4 to 39 fermions held together by a Coulomb-plus-linear potential

N identical fermions move in the three-dimensional continuum at zero total momentum, with H = Σpᵢ²/2m + Σv(rᵢⱼ) over all pairs and v(r) = r − 0.5/r. Units are ħ = m = 1. They have two spin states. Bound the bottom E of the spectrum when these hold 2 + 2, 4 + 4, 9 + 9 or 20 + 19 particles.

Bounds are rounded outwards (lower ones down, upper ones up), with each boson energy in the summary rounded up. Gaps come from the printed numbers.

Pairs. At zero total momentum H is the sum over pairs of ap² + v with a = 2/N (Hall–Post), so an even pair is above that operator's lowest even level, and an odd pair above its lowest odd one. Even pairs outnumber odd ones by at most Σ(column − row) over the Young diagram whose columns are the spin populations.
Stars. H is also half the sum, over each choice of a central particle, of the others moving independently around it in ap² + v with a = 1/(N − 1) (Lévy-Leblond). They must fill its levels by Pauli's rule. Let Fₙ be the sum of the lowest n states; labels such as 1p count the levels within a partial wave. A spin state with n particles then contributes [(N − n)Fₙ + nFₙ₋₁]/2.
Upper bounds come from determinants of oscillator orbitals, the lowest being exp(−r²/2s), filled in the order x, y, z, xx, xy, xz, yy, …. With Q quanta, their internal kinetic energy is (Q + (3/2)(N − 1))/2s, and their potential energy is a sum of Talmi integrals Iₖ, the means of v in the densities r²ᵏ exp(−r²/2s). As v is concave in r², any tangent α + λr² lies above it, and that solvable problem bounds E from the same side (envelope theory).

N = 2 + 2. At a = 1/2 the even and odd levels are at least 1.278 and 2.333. The diagram gives 0, so at least 3 of the 6 pairs are odd, and E ≥ 3 × 1.278 + 3 × 2.333 ≥ 10.83. At a = 1/3 the lowest states are at or above 0.939 (1s) and 1.943 (1p ×3), so E ≥ 2 F₂ + 2 F₁ = 2 × 2.882 + 2 × 0.939 ≥ 7.64. The determinant has Q = 2 and ⟨H⟩ = 3.25/s + (11/4)I₀ + (5/2)I₁ + (3/4)I₂. At s = 0.573, I₀, I₁, … ≈ 0.6809, 1.259, 1.652, so ⟨H⟩ ≈ 5.672 + 6.259 and E ≤ 11.94. The tangent at r = 1.58 has α ≈ 0.3153 and λ ≈ 0.3798, so E ≤ 6α + 6.5√(8λ) ≤ 13.23.

N = 4 + 4. At a = 1/4 the even and odd levels are at least 0.701 and 1.687. The diagram gives −8, so at least 18 of the 28 pairs are odd, and E ≥ 10 × 0.701 + 18 × 1.687 ≥ 37.37. At a = 1/7 the lowest states are at or above 0.220 (1s) and 1.224 (1p ×3), so E ≥ 4 F₄ + 4 F₃ = 4 × 3.892 + 4 × 2.668 ≥ 26.24. The determinant has Q = 6 and ⟨H⟩ = 8.25/s + (31/4)I₀ + (33/2)I₁ + (15/4)I₂. At s = 0.346, I₀, I₁, … ≈ 0.26044, 0.79940, 1.1401, so ⟨H⟩ ≈ 23.844 + 19.484 and E ≤ 43.33. The tangent at r = 1.29 has α ≈ 0.063605 and λ ≈ 0.50406, so E ≤ 28α + 16.5√(16λ) ≤ 48.64.

N = 9 + 9. At a = 1/9 the even and odd levels are at least −0.016 and 1.027. The diagram gives −63, so at least 108 of the 153 pairs are odd, and E ≥ 45 × (−0.016) + 108 × 1.027 ≥ 110.1. At a = 1/17 the lowest states are at or above −0.738 (1s), 0.536 (1p ×3), 0.715 (2s) and 1.108 (1d ×5), so E ≥ 9 F₉ + 9 F₈ = 9 × 6.017 + 9 × 4.909 ≥ 98.3. The determinant has Q = 26 and ⟨H⟩ = 25.75/s + (103/4)I₀ + (171/2)I₁ − (51/4)I₂ + 44I₃ + (21/2)I₄. At s = 0.207, I₀, I₁, … ≈ −0.1508, 0.3835, 0.6940, 0.9268, 1.119, so ⟨H⟩ ≈ 124.4 + 72.6 and E ≤ 197.0. The tangent at r = 1.14 has α ≈ −0.08789 and λ ≈ 0.6073, so E ≤ 153α + 51.5√(36λ) ≤ 227.4.

N = 20 + 19. At a = 2/39 the even and odd levels are at least −0.9307 and 0.4285. The diagram gives −342, so on average at least 541.5 of the 741 pairs are odd, and E ≥ 199.5 × (−0.9307) + 541.5 × 0.4285 ≥ 46.3. At a = 1/38 the lowest states are at or above −2.2204 (1s), −0.1431 (1p ×3), −0.0472 (2s), 0.5021 (1d ×5), 0.6414 (2p ×3), 0.7324 (3s) and 0.9088 (1f ×7), so E ≥ 9.5 F₂₀ + 20 F₁₉ + 9.5 F₁₈ = 9.5 × 7.9230 + 20 × 7.0142 + 9.5 × 6.1054 ≥ 273.5. The determinant has Q = 87 and ⟨H⟩ = 72/s + ⟨V⟩. At s = 0.123, ⟨H⟩ ≈ 585.4 + 173.0 and E ≤ 758.4. The tangent at r = 0.993 has α ≈ −0.25879 and λ ≈ 0.75885, so E ≤ 741α + 144√(78λ) ≤ 916.2.

Summary. The first bound puts every pair in the even level. The gap is between the best lower bound and the upper one, relative to the trial state's kinetic energy.
N | no Pauli rule | parity | stars | upper bound | gap
2 + 2 | 7.66 | 10.83 | 7.64 | 11.94 | 20% (parity)
4 + 4 | 19.62 | 37.37 | 26.24 | 43.33 | 25% (parity)
9 + 9 | −2.5 | 110.1 | 98.3 | 197.0 | 70% (parity)
20 + 19 | −689.7 | 46.3 | 273.5 | 758.4 | 83% (stars)
Subtracting the energy of a Gaussian state of as many bosons proves that antisymmetry costs at least 10.83 − 7.86 = 2.97 for N = 4, 37.37 − 20.96 = 16.41 for N = 8, 110.1 − 11.5 = 98.6 for N = 18 and 273.5 + 551.9 = 825.4 for N = 39.